Squares of differential operators for a quartic dispersion

(a) On the line, with p = −i d/dx, let H = p⁴ + 6px²p + (1/2)p² + x⁴. Enclose E₀, the infimum of ⟨H⟩.
(b) As in (a), with H = p⁴ + 6px²p + 2p² + x⁴.

Bounds are rounded outwards (lower ones down, upper ones up). Gaps and percentages come from the rounded numbers as printed.

(a) H is real, so take ψ real. Products are reduced by parts: ∫fψψ′ = −½∫f′ψ², ∫fψ′ψ″ = −½∫f′ψ′² and ∫fψψ″ = ∫(½f″ψ² − fψ′²).

The squares
  ‖ψ″ − x²ψ + ψ‖² = ⟨p⁴ + 2px²p − 2p² + x⁴ − 2x² − 1⟩
  4‖xψ′‖² = ⟨4px²p⟩
  (5/2)‖ψ′ + (22/25)xψ‖² = ⟨(5/2)p² + (242/125)x² − 11/5⟩
  (8/125)‖xψ‖² = ⟨(8/125)x²⟩
add up to ⟨H − 16/5⟩, so E₀ ≥ 16/5 = 3.2.

Mixing xψ′ into the squares does better:
  ‖ψ″ + x²ψ + (11/4)xψ′ + (5/4)ψ‖² = ⟨p⁴ + (89/16)px²p − (21/4)p² + x⁴ − (23/4)x² + 1/8⟩
  (7/16)‖xψ′ + (5/7)ψ‖² = ⟨(7/16)px²p − 5/56⟩
  (23/4)‖ψ′ + xψ‖² = ⟨(23/4)p² + (23/4)x² − 23/4⟩
These add up to ⟨H − 40/7⟩, so E₀ ≥ 40/7 > 5.71.

The state e^(−x²/2) has ⟨p⁴⟩ = 3/4, ⟨px²p⟩ = 3/4, ⟨p²⟩ = 1/2 and ⟨x⁴⟩ = 3/4, so E₀ ≤ 3/4 + 9/2 + 1/4 + 3/4 = 25/4 = 6.25.

So 5.71 ≤ E₀ ≤ 6.25, a gap of 18% of the height above the least value of H's Weyl symbol (3.04). Numerically (uncertified) E₀ ≈ 6.043. On the same scale the lower bounds 3.20 and 5.71 miss it by 94% and 11%, and the upper by 6.8%.

(b) The squares
  ‖ψ″ − x²ψ + ψ‖² = ⟨p⁴ + 2px²p − 2p² + x⁴ − 2x² − 1⟩
  4‖xψ′‖² = ⟨4px²p⟩
  4‖ψ′ + (11/16)xψ‖² = ⟨4p² + (121/64)x² − 11/4⟩
  (7/64)‖xψ‖² = ⟨(7/64)x²⟩
add up to ⟨H − 15/4⟩, so E₀ ≥ 15/4 = 3.75.

Mixing xψ′ into the squares does better:
  ‖ψ″ + x²ψ + (45/16)xψ′ + (21/16)ψ‖² = ⟨p⁴ + (1513/256)px²p − (87/16)p² + x⁴ − (93/16)x² + 1/32⟩
  (23/256)‖xψ′ − (1/23)ψ‖² = ⟨(23/256)px²p + 3/736⟩
  (119/16)‖ψ′ + (15/17)xψ‖² = ⟨(119/16)p² + (1575/272)x² − 105/16⟩
  (3/136)‖xψ‖² = ⟨(3/136)x²⟩
These add up to ⟨H − 1201/184⟩, so E₀ ≥ 1201/184 > 6.52.

The state e^(−x²/2) has ⟨p⁴⟩ = 3/4, ⟨px²p⟩ = 3/4, ⟨p²⟩ = 1/2 and ⟨x⁴⟩ = 3/4, so E₀ ≤ 3/4 + 9/2 + 1 + 3/4 = 7.

So 6.52 ≤ E₀ ≤ 7.00, a gap of 13% of the height above the least value of H's Weyl symbol (3.74). Numerically (uncertified) E₀ ≈ 6.743. On the same scale the lower bounds 3.75 and 6.52 miss it by 80% and 6.0%, and the upper by 6.9%.